Sturmian bounds for H₆⁵⁺ as a square umbrella

Nucleus 1 (charge 1) is at (0,0,0); nuclei 2–5 (charge 1) are at height z = −2, 2.8 from the z axis, at azimuths 0°, 90°, 180° and 270°; nucleus 6 (charge 1) is at (0,0,3.2). They are held fixed. An electron in ℝ³, at distances r₁, …, r₆ from them, has H = −½Δ − 1/r₁ − … − 1/r₆ in atomic units. We enclose its ground energy E.

Bounds are rounded outwards (lower ones down, upper ones up), and the ratios Mv/v up for E's lower bound and down for its upper one. Gaps and percentages of −E come from the printed bounds.

The point group C₄v makes the sites within {2–5} equivalent. The table gives the distances Rᵢⱼ, the potential of the other charges Zⱼ, and ⟨H⟩ (rounded up) in each nucleus's own 1s orbital. Distances, overlaps and matrices are shown rounded, but used unrounded.
site | to 1 | to 2 | to 3 | to 4 | to 5 | to 6 | Σ Zⱼ/Rᵢⱼ | 1s energy
1 | 0 | 3.44 | 3.44 | 3.44 | 3.44 | 3.2 | 1.47 | −1.96
2 | 3.44 | 0 | 3.96 | 5.6 | 3.96 | 5.91 | 1.14 | −1.64
6 | 3.2 | 5.91 | 5.91 | 5.91 | 5.91 | 0 | 0.990 | −1.48
Site 1 gives E ≤ −1.96, and merging all 6 units of charge gives E ≥ −18.

In the inner product of −½Δ + k²/2, k/rᵢ = Σₙ Pᵢₙ/n, where Pᵢₙ projects on the n² Sturmians of shell n about site i (hydrogen orbitals, all with exponent k). So H ≥ −k²/2 exactly when K = Σ ZᵢPᵢₙ/n is at most k (Birman–Schwinger). Past shell N, replacing 1/n by 1/(N+1) raises K and gives a lower bound on E, while replacing it by 0 gives an upper bound. As Σₙ Pᵢₙ = 1, either leaves a finite matrix.

For N = 1, K ≤ 3 + ½Σ ZᵢPᵢ₁, and that sum's nonzero eigenvalues are those of Mᵢⱼ = S(Rᵢⱼ)Zⱼ, with the overlap S(R) = (1+kR)e^(−kR). For a positive v, the top one lies between the least and greatest (Mv)ᵢ/vᵢ (Collatz–Wielandt). At k = 3.55, S(3.2) = 0.00014 and the rest are under 0.0005. With v = 1 the greatest ratio is 1.001. So K ≤ 3 + 1.001/2 ≤ 3.55, and E ≥ −6.30125.
For the upper bound, K ≥ Σ ZᵢPᵢ₁. At k = 1.2, S(3.2) = 0.104, S(3.44) = 0.083, S(3.96) = 0.050, S(5.6) = 0.0093 and S(5.91) = 0.0068. Here are M, with its columns summed over equivalent sites, and a v:
M | 1 | 2–5 | 6 | v | Mv/v
1 | 1 | 0.330 | 0.104 | 2 | 1.217
2 | 0.083 | 1.109 | 0.007 | 1 | 1.280
6 | 0.104 | 0.027 | 1 | 1 | 1.235
So K reaches 1.217 ≥ 1.2, and E ≤ −0.72.

More shells, with k tuned, give these bounds in interval arithmetic. Only functions invariant under C₄v are needed, as the ground state is positive.
N | functions | tail 6/(N+1) | lower | upper | gap/(−E) | time
1 | 3 | 3 | −6.13 | −0.75 | 268% | 30 ms
2 | 10 | 2 | −3.57 | −1.01 | 128% | 20 ms
3 | 22 | 3/2 | −2.57 | −1.36 | 60% | 20 ms
4 | 40 | 6/5 | −2.18 | −1.66 | 26% | 30 ms
6 | 104 | 6/7 | −2.040 | −1.965 | 3.7% | 60 ms
8 | 212 | 2/3 | −2.020 | −1.989 | 1.5% | 90 ms
12 | 612 | 6/13 | −2.0109 | −2.0019 | 0.45% | 0.6 s
16 | 1336 | 6/17 | −2.0089 | −2.0047 | 0.21% | 3.8 s
18 | 1850 | 6/19 | −2.0085 | −2.0054 | 0.15% | 7.4 s
From N = 12 to 18 the gap falls like N^−2.6. The upper bound passes site 1's −1.96 by N = 6. An uncertified Ritz calculation in 294 Gaussians gives −2.0072.

A cut only misprices the weight beyond it. Here, uncertified, are the N = 18 trial state's weights ⟨Pᵢₙ⟩ in percent, the Gaussians' ⟨1/rᵢ⟩ = −∂E/∂Zᵢ, and the same derivative of the N = 2 lower bound.
site | n=1 | 2 | 3 | 4 | 5 | 6 | 7 | n>7 | ⟨1/rᵢ⟩ | at N=2
1 | 53.0 | 28.9 | 11.1 | 4.3 | 1.2 | 0.5 | 0.4 | 0.6 | 0.899 | 1.72
2 | 2.6 | 5.8 | 16.0 | 30.0 | 27.6 | 9.6 | 2.2 | 6.2 | 0.324 | 1.04
6 | 0.7 | 2.5 | 10.1 | 25.5 | 32.4 | 18.5 | 4.4 | 5.9 | 0.275 | 1.20
So ⟨−½Δ⟩ ≈ −2.007 + 0.899 + 4×0.324 + 0.275 ≈ 0.46. Cutting only some sites from 12 shells to 2 drops the lower bound from −2.011 to −3.073 for {2–5} (53% of −E), −2.183 for {6} (8.6%) and −2.029 for {1} (0.90%).

Changing the charge of {2–5}, at N = 12:
charge | E
0.25 | [−1.1297, −1.1232]
0.5 | [−1.4041, −1.3964]
0.75 | [−1.6982, −1.6899]
1 | [−2.0109, −2.0019]
1.25 | [−2.357, −2.341]
1.5 | [−2.783, −2.729]
E is concave in it, with slope −4⟨1/r₂⟩. So the chords from 1 to 0.75 and 1.25 prove 0.30 ≤ ⟨1/r₂⟩ ≤ 0.356.